A particle in a polyiamond of 38 triangles

·· ·· ·· ·· ·· ·· ·· ▲A ·· ▲B ·· ·· ··
·· ·· ·· ·· ·· ▼C ▲D ▼E ▲F ▼G ▲H ·· ··
·· ·· ·· ▲I ▼J ▲K ▼L ▲M ▼N ▲O ▼P ·· ··
▲Q ▼R ▲S ▼T ▲U ▼V ▲W ▼X ▲Y ▼Z ▲a ▼b ▲c
·· ▲d ▼e ·· ▼f ▲g ▼h ▲i ▼j ▲k ·· ·· ··
·· ·· ·· ·· ·· ·· ·· ▼l ·· ·· ·· ·· ··

These equilateral triangles of side 1 are joined along their common edges. Bound the lowest eigenvalue λ₁ of the continuum −∇² with hard walls. Where is the particle?

Bounds are rounded outwards (lower ones down, upper ones up), and the tabulated levels μ are rounded down. Gaps come from the printed bounds.

The area is 19√3/2, so Faber–Krahn gives λ₁ ≥ 1.104. Along the three lattice directions, chord lengths ℓ are at most (7, 5, 4) in W and X; (7, 4, 4) in V, Y and Z; (5, 4, 4) in M and N. Each chord costs at least π²/ℓ², |∇ψ|² is 2/3 of the three squared derivatives' sum, and no triangle, listed or not, has a smaller Σ1/ℓ² than the first, so λ₁ ≥ (2π²/3)(1/49 + 1/25 + 1/16) ≥ 0.8087.

Crouzeix–Raviart functions are linear on each triangle and match only at edge midpoints. Their lowest level μ obeys μu = 16u − 4s, where s sums u over the other edges of an edge's two triangles. By Collatz–Wielandt, the largest s/u for any positive u on the 44 inner edges bounds μ from below:

edge | u | s | s/u ≤
AE | 23 | 40 + 43 = 83 | 3.609
BG | 16 | 37 + 19 = 56 | 3.500
CD | 26 | 40 + 55 = 95 | 3.654
DE | 40 | 23 + 26 + 55 + 43 = 147 | 3.675
DL | 55 | 26 + 40 + 62 + 74 = 202 | 3.673
EF | 43 | 23 + 40 + 37 + 58 = 158 | 3.675
FG | 37 | 16 + 43 + 58 + 19 = 136 | 3.676
FN | 58 | 43 + 37 + 74 + 59 = 213 | 3.673
GH | 19 | 16 + 37 + 15 = 68 | 3.579
HP | 15 | 19 + 34 = 53 | 3.534
IJ | 15 | 18 + 37 = 55 | 3.667
IT | 18 | 15 + 18 + 31 = 64 | 3.556
JK | 37 | 15 + 62 + 59 = 136 | 3.676
KL | 62 | 55 + 37 + 59 + 74 = 225 | 3.630
KV | 59 | 37 + 62 + 50 + 66 = 215 | 3.645
LM | 74 | 55 + 62 + 74 + 80 = 271 | 3.663
MN | 74 | 58 + 74 + 80 + 59 = 271 | 3.663
MX | 80 | 74 + 74 + 75 + 71 = 294 | 3.675
NO | 59 | 58 + 74 + 34 + 49 = 215 | 3.645
OP | 34 | 15 + 59 + 49 = 123 | 3.618
OZ | 49 | 59 + 34 + 55 + 31 = 179 | 3.654
QR | 3 | 8 | 2.667
RS | 8 | 3 + 18 + 8 = 29 | 3.625
ST | 18 | 18 + 8 + 8 + 31 = 65 | 3.612
Se | 8 | 8 + 18 + 3 = 29 | 3.625
TU | 31 | 18 + 18 + 50 + 27 = 113 | 3.646
UV | 50 | 59 + 31 + 27 + 66 = 183 | 3.660
Uf | 27 | 31 + 50 + 16 = 97 | 3.593
VW | 66 | 59 + 50 + 75 + 58 = 242 | 3.667
WX | 75 | 80 + 66 + 58 + 71 = 275 | 3.667
Wh | 58 | 66 + 75 + 31 + 40 = 212 | 3.656
XY | 71 | 80 + 75 + 55 + 51 = 261 | 3.677
YZ | 55 | 49 + 71 + 51 + 31 = 202 | 3.673
Yj | 51 | 71 + 55 + 37 + 24 = 187 | 3.667
Za | 31 | 49 + 55 + 10 = 114 | 3.678
ab | 10 | 31 + 3 = 34 | 3.400
bc | 3 | 10 | 3.334
de | 3 | 8 | 2.667
fg | 16 | 27 + 31 = 58 | 3.625
gh | 31 | 58 + 16 + 40 = 114 | 3.678
hi | 40 | 58 + 31 + 37 + 21 = 147 | 3.675
ij | 37 | 51 + 40 + 21 + 24 = 136 | 3.676
il | 21 | 40 + 37 = 77 | 3.667
jk | 24 | 51 + 37 = 88 | 3.667

So μ ≥ 16 − 4×114/31 = 40/31, from Za and gh. Liu's bound 1/λ₁ ≤ 1/μ + (0.1893h)² allows for what such functions miss on triangles of side h. With h = 1 it gives λ₁ ≥ 1.233. From above, take a continuous piecewise linear ψ with these values on the lattice with h = 1/2, where dots lie on the wall:

                                 ·       ·
                               ·   ·   ·   ·
                     ·   ·   ·   3   ·   2   ·
                       ·   3   7   8   7   4   ·
                 ·   ·   ·  10  14  13   9   4   ·
               ·   4   8  13  18  18  14   7   ·
     ·   ·   ·   4   9  15  19  20  17  10   ·   ·   ·
   ·   0   1   2   6  12  17  19  17  11   4   1   0   ·
 ·   ·   ·   1   ·   7  12  15  14  10   ·   ·   ·   ·   ·
       ·   0   ·   ·   5   8   9   7   3   ·
     ·   ·   ·       ·   ·   ·   3   ·   ·   ·
                               ·   ·
                                 ·

With Σψ² = 5590 and Σψψ′ = 14921 over neighbouring pairs, λ₁ ≤ 32(16770 − 14921)/(16770 + 14921) ≤ 1.868. On finer meshes, the same two methods give:

h | edges | μ | lower | upper | gap/upper | time
1/2 | 202 | 1.5498 | 1.528 | 1.860 | 18% | 30 ms
1/4 | 860 | 1.628 | 1.622 | 1.749 | 7.3% | 40 ms
1/8 | 3544 | 1.661 | 1.659 | 1.710 | 3.0% | 0.1 s
1/16 | 14384 | 1.6745 | 1.674 | 1.695 | 1.2% | 0.9 s (also bounding λ₂ to λ₅)

Given λ₂ ≥ 3.45 from the last mesh, Lehmann–Goerisch with 4233 quartic functions narrows this to 1.684297 ≤ λ₁ ≤ 1.684390.

From the largest down, the probabilities in the best trial state, and in brackets those of the Crouzeix–Raviart eigenvector at h = 1 (both uncertified), are X 12.2% (10.7%), M 12.0% (10.7%), W 9.9% (8.3%), N 7.9% (7.5%), V 7.6% (6.2%), L 7.2% (7.5%), Y 6.2% (6.8%), K 5.3% (5.1%), O 4.1% (4.2%), h 4.1% (3.7%), F 3.5% (4.0%), Z 3.0% (4.0%) and the other 26 together 17.0% (21.3%).